A one-dimensional cluster ABC with contact forces

The real line holds one particle A of mass 1, one particle B of mass 2 and a fixed centre C. H = Σpᵢ²/2mᵢ + Σgᵢⱼδ(xᵢ − xⱼ) over three pairs (ħ = 1), where g(AB) = −4, g(AC) = −1 and g(BC) = −4. Is ABC stable, and where is the bottom E of its spectrum?

Decimal bounds, including those on the margin of stability, are rounded outwards (lower ones down, upper ones up). Percentages come from the printed bounds.

A pair of reduced mass μ has the cusp exp(−κ|x|), with κ = −μg: κ(AB) = 4 × 2/3 = 8/3, κ(AC) = 1 × 1 = 1 and κ(BC) = 4 × 2 = 8. So AB is bound at −½ × 8/3 × 4 = −16/3, AC is bound at −½ × 1 × 1 = −1/2 and BC is bound at −½ × 8 × 4 = −16.

Share each particle's kinetic energy equally among its attractive pairs (two for A, two for B), which then have reduced masses μ(AB) = 4/3, μ(AC) = 2 and μ(BC) = 4. That gives E ≥ −Σμg²/2 = −131/3 ≥ −43.6667.

Barta: E is at least the least Hψ/ψ of any positive ψ. The product ψ of the three cusps cancels every δ, and decays in each gap at the rate a = Σκ of the pairs spanning it. With vᵢ = −∂ᵢ ln ψ/mᵢ, the three orderings up to reflection have
ordering | a | v | Hψ/ψ = −Σ½mv² | probability
ABC | 11/3, 9 | −11/3, −8/3, 0 | −121/18 − 64/9 = −83/6 | 16/35
ACB | 11/3, 32/3 | −11/3, 0, 16/3 | −121/18 − 256/9 = −211/6 | 27/70
BAC | 32/3, 9 | −16/3, 5/3, 0 | −256/9 − 25/18 = −179/6 | 11/70
The least value, in ACB, proves E ≥ −211/6 ≥ −35.1667. The probabilities go as 1/Πa, and averaging gives E ≤ −5161/210 ≤ −24.5761.

The v need not be a gradient. Squaring ∂ᵢ + mᵢvᵢ proves E ≥ −max Σ½mv² whenever the separation speeds of two neighbours, before and after their exchange, add up to at least −2g: 8 for AB, 2 for AC and 8 for BC. The centre C keeps v = 0. The optimum rounds to this, with v reversed and negated in mirror images.
ordering | v | Σ½mv²
ABC | −5.19, −3.5, 0 | 25.71805
ACB | −3.32, 0, 4.5 | 25.7612
BAC | −4.99, 1.32, 0 | 25.7713
In ACB, for instance, AC has 3.32 − 1.32 = 2 with CAB and CB has 4.5 + 3.5 = 8 with ABC. Hence E ≥ −25.7713.

For an upper bound, let the rate in a gap depend freely on the two groups that it separates: a = 4 for A–BC, 10 for B–AC and 10 for C–AB.
ordering | probability, rounded to sum to 1 | v | Σ½mv² | contacts Σga
ABC | 0.4167 | −4, −3, 0 | 17.00 | −16 − 40 = −56
ACB | 0.4167 | −4, 0, 5 | 33.00 | −4 − 40 = −44
BAC | 0.1666 | −5, 0, 0 | 25.00 | −40 − 10 = −50
The unrounded entries give E ≤ −25.0000, and sums of 3, 8 and 24 such functions give −25.1082, −25.2919 and −25.3222 (0.59 s).

Against E ≤ −25.3222, relative gaps are 72% for shared kinetic energy, 39% for Barta and 1.7% for the unrounded v, whose bound is −25.7481 (7 ms). Uncertified, the optimum's multipliers (and the trial state) give probability 0.471 (0.446) to ACB, 0.348 (0.388) to ABC and 0.181 (0.166) to BAC, while ⟨δ⟩ is 3.61 (3.45) for AB, 3.13 (3.28) for AC and 8.48 (8.40) for BC.

Thresholds are −16 for A + BC, −16/3 for C + AB and −1/2 for B + AC. So ABC is stable, by at least 9.3222 and at most 9.7481, against A + BC.